The equation of state of the spinless t–V model on the chain

Spinless fermions move on an infinite one-dimensional lattice. The bonds are j–(j+1). Each site has two bonds.

  H = Σ_bonds [−t T_ij + V n_i n_j],

with T_ij = c†_i c_j + h.c. and n_i = c†_i c_i. Here t = 1 and V = −0.5. Let e(n) be the ground-state energy per site at n fermions per site. What do bounds on it prove about the chemical potential, the charge gap at n = 1/2 and phase separation?

Bounds are rounded outwards (lower ones down, upper ones up), the lines' intercepts down and trial values Φ up. Percentages come from the printed numbers.

Lower bounds come from Anderson's argument. In a symmetry-averaged state equivalent terms have equal means, so one cell of H − μ Σ n_i has the same mean as any cluster operator h with the same total coefficient for each type of term. That mean is at least the lowest level of h over all particle numbers. The coefficients are optimized on the sites 0 1 2 3 4 5, and then on 0 1 2 3 4 5 6 7 8 9 10 11 12, in 1 s a point. Upper bounds are from matrix-product states of bond dimension up to 56. The gap between the two is given relative to the energy that the upper bound gains over uncorrelated sites, filled at random.

At n = 1/2, with sites numbered from 1 as listed, the coefficients on six sites, at μ = −0.36, round to
  h = −0.18(T_12 + T_56)/2 − 0.49(T_23 + T_45)/2 − 0.33 T_34 − 0.11(n_1 n_2 + n_5 n_6)/2 − 0.23(n_2 n_3 + n_4 n_5)/2 − 0.16 n_3 n_4 + 0.01(n_1 + n_6)/2 + 0.12(n_2 + n_5)/2 + 0.23(n_3 + n_4)/2.
With 0, 1, 2, … fermions the lowest levels are about 0.00, −0.36, −0.511, −0.559, −0.557, −0.46, −0.14. The proved minimum gives e ≥ −0.5593 − 0.36 × 0.5 = −0.7393. A separate certificate, not shown, has less rounded coefficients, and its own minimum over all particle numbers gives −0.7392.

The table's other lower bounds, including all those on 13 sites, come from separate certificates that are not shown. Unless stated otherwise, what follows uses the better lower bound in each row. Each certificate holds at every density, as a line of slope μ below e(n).
n | lower bound, 6 sites | lower bound, 13 sites | upper bound | uncorrelated sites | gap | the better bound's line
1/5 | −0.3889 | −0.3798 | −0.3771 | −0.0200 | 0.76% | −0.041 − 1.694n
1/4 | −0.4690 | −0.4605 | −0.4570 | −0.0313 | 0.82% | −0.0843 − 1.505n
1/3 | −0.5929 | −0.5749 | −0.5708 | −0.0556 | 0.80% | −0.1749 − 1.2n
2/5 | −0.6599 | −0.6470 | −0.6423 | −0.0800 | 0.84% | −0.281 − 0.915n
1/2 | −0.7392 | −0.7188 | −0.7142 | −0.1250 | 0.78% | −0.4688 − 0.5n
3/5 | −0.7599 | −0.7470 | −0.7423 | −0.1800 | 0.84% | −0.696 − 0.085n
2/3 | −0.7596 | −0.7416 | −0.7375 | −0.2222 | 0.80% | −0.875 + 0.2n
3/4 | −0.7189 | −0.7104 | −0.7070 | −0.2813 | 0.80% | −1.0892 + 0.505n
4/5 | −0.6889 | −0.6798 | −0.6771 | −0.3200 | 0.76% | −1.235 + 0.694n
Exactly, e(0) = 0 and e(1) = −0.5.

Since e is convex, its slopes on either side of n lie between those of any chords to a lower and a higher density. The best chords give:
  n = 1/5: μ ≥ (−0.3798 − 0)/0.2 ≥ −1.90 and μ ≤ (−0.4570 + 0.3798)/0.05 ≤ −1.54
  n = 1/4: μ ≥ (−0.4605 + 0.3771)/0.05 ≥ −1.67 and μ ≤ (−0.5708 + 0.4605)/(1/12) ≤ −1.32
  n = 1/3: μ ≥ (−0.5749 + 0.4570)/(1/12) ≥ −1.42 and μ ≤ (−0.6423 + 0.5749)/(1/15) ≤ −1.01
  n = 2/5: μ ≥ (−0.6470 + 0.5708)/(1/15) ≥ −1.15 and μ ≤ (−0.7142 + 0.6470)/0.1 ≤ −0.67
  n = 1/2: μ ≥ (−0.7188 + 0.6423)/0.1 ≥ −0.77 and μ ≤ (−0.7423 + 0.7188)/0.1 ≤ −0.23
  n = 3/5: μ ≥ (−0.7470 + 0.7142)/0.1 ≥ −0.33 and μ ≤ (−0.7375 + 0.7470)/(1/15) ≤ 0.15
  n = 2/3: μ ≥ (−0.7416 + 0.7423)/(1/15) ≥ 0.01 and μ ≤ (−0.7070 + 0.7416)/(1/12) ≤ 0.42
  n = 3/4: μ ≥ (−0.7104 + 0.7375)/(1/12) ≥ 0.32 and μ ≤ (−0.6771 + 0.7104)/0.05 ≤ 0.67
  n = 4/5: μ ≥ (−0.6798 + 0.7070)/0.05 ≥ 0.54 and μ ≤ (−0.5 + 0.6798)/0.2 ≤ 0.90
The charge gap at n = 1/2, the jump of the slope, is at most −0.23 + 0.77 = 0.54. Chords cannot show that it is positive.

If two densities coexist, e is linear between them. That rules out these pairs, and any that enclose them:
  0 and 1/4: mixed with weights 1/5 and 4/5, they have energy at least −0.3684, but e(1/5) ≤ −0.3771;
  1/5 and 1/3: mixed with weights 5/8 and 3/8, they have energy at least −0.4530, but e(1/4) ≤ −0.4570;
  1/4 and 2/5: mixed with weights 4/9 and 5/9, they have energy at least −0.5642, but e(1/3) ≤ −0.5708;
  1/3 and 1/2: mixed with weights 3/5 and 2/5, they have energy at least −0.6325, but e(2/5) ≤ −0.6423;
  2/5 and 3/5: mixed with weights 1/2 and 1/2, they have energy at least −0.6970, but e(1/2) ≤ −0.7142;
  1/2 and 2/3: mixed with weights 2/5 and 3/5, they have energy at least −0.7325, but e(3/5) ≤ −0.7423;
  3/5 and 3/4: mixed with weights 5/9 and 4/9, they have energy at least −0.7308, but e(2/3) ≤ −0.7375;
  2/3 and 4/5: mixed with weights 3/8 and 5/8, they have energy at least −0.7030, but e(3/4) ≤ −0.7070;
  3/4 and 1: mixed with weights 4/5 and 1/5, they have energy at least −0.6684, but e(4/5) ≤ −0.6771.

At a given μ the density minimizes e − μn. A line a + sn and a trial value Φ of e − μn then require a + (s − μ)n ≤ Φ.
  At μ = −1.2 the state with n = 1/3 reaches −0.1708, so n ≥ (−0.1708 + 0.0843)/(−1.505 + 1.2) ≥ 0.28 and n ≤ (−0.1708 + 0.2810)/(−0.915 + 1.2) ≤ 0.39.
  At μ = −0.7 the state with n = 1/2 reaches −0.3642, so n ≥ (−0.3642 + 0.2810)/(−0.915 + 0.7) ≥ 0.38 and n ≤ (−0.3642 + 0.4688)/(−0.5 + 0.7) ≤ 0.53.
  At μ = −0.3 the state with n = 1/2 reaches −0.5642, so n ≥ (−0.5642 + 0.4688)/(−0.5 + 0.3) ≥ 0.47 and n ≤ (−0.5642 + 0.6960)/(−0.085 + 0.3) ≤ 0.62.
  At μ = 0.2 the state with n = 2/3 reaches −0.8708, so n ≥ (−0.8708 + 0.6960)/(−0.085 − 0.2) ≥ 0.61 and n ≤ (−0.8708 + 1.0892)/(0.505 − 0.2) ≤ 0.72.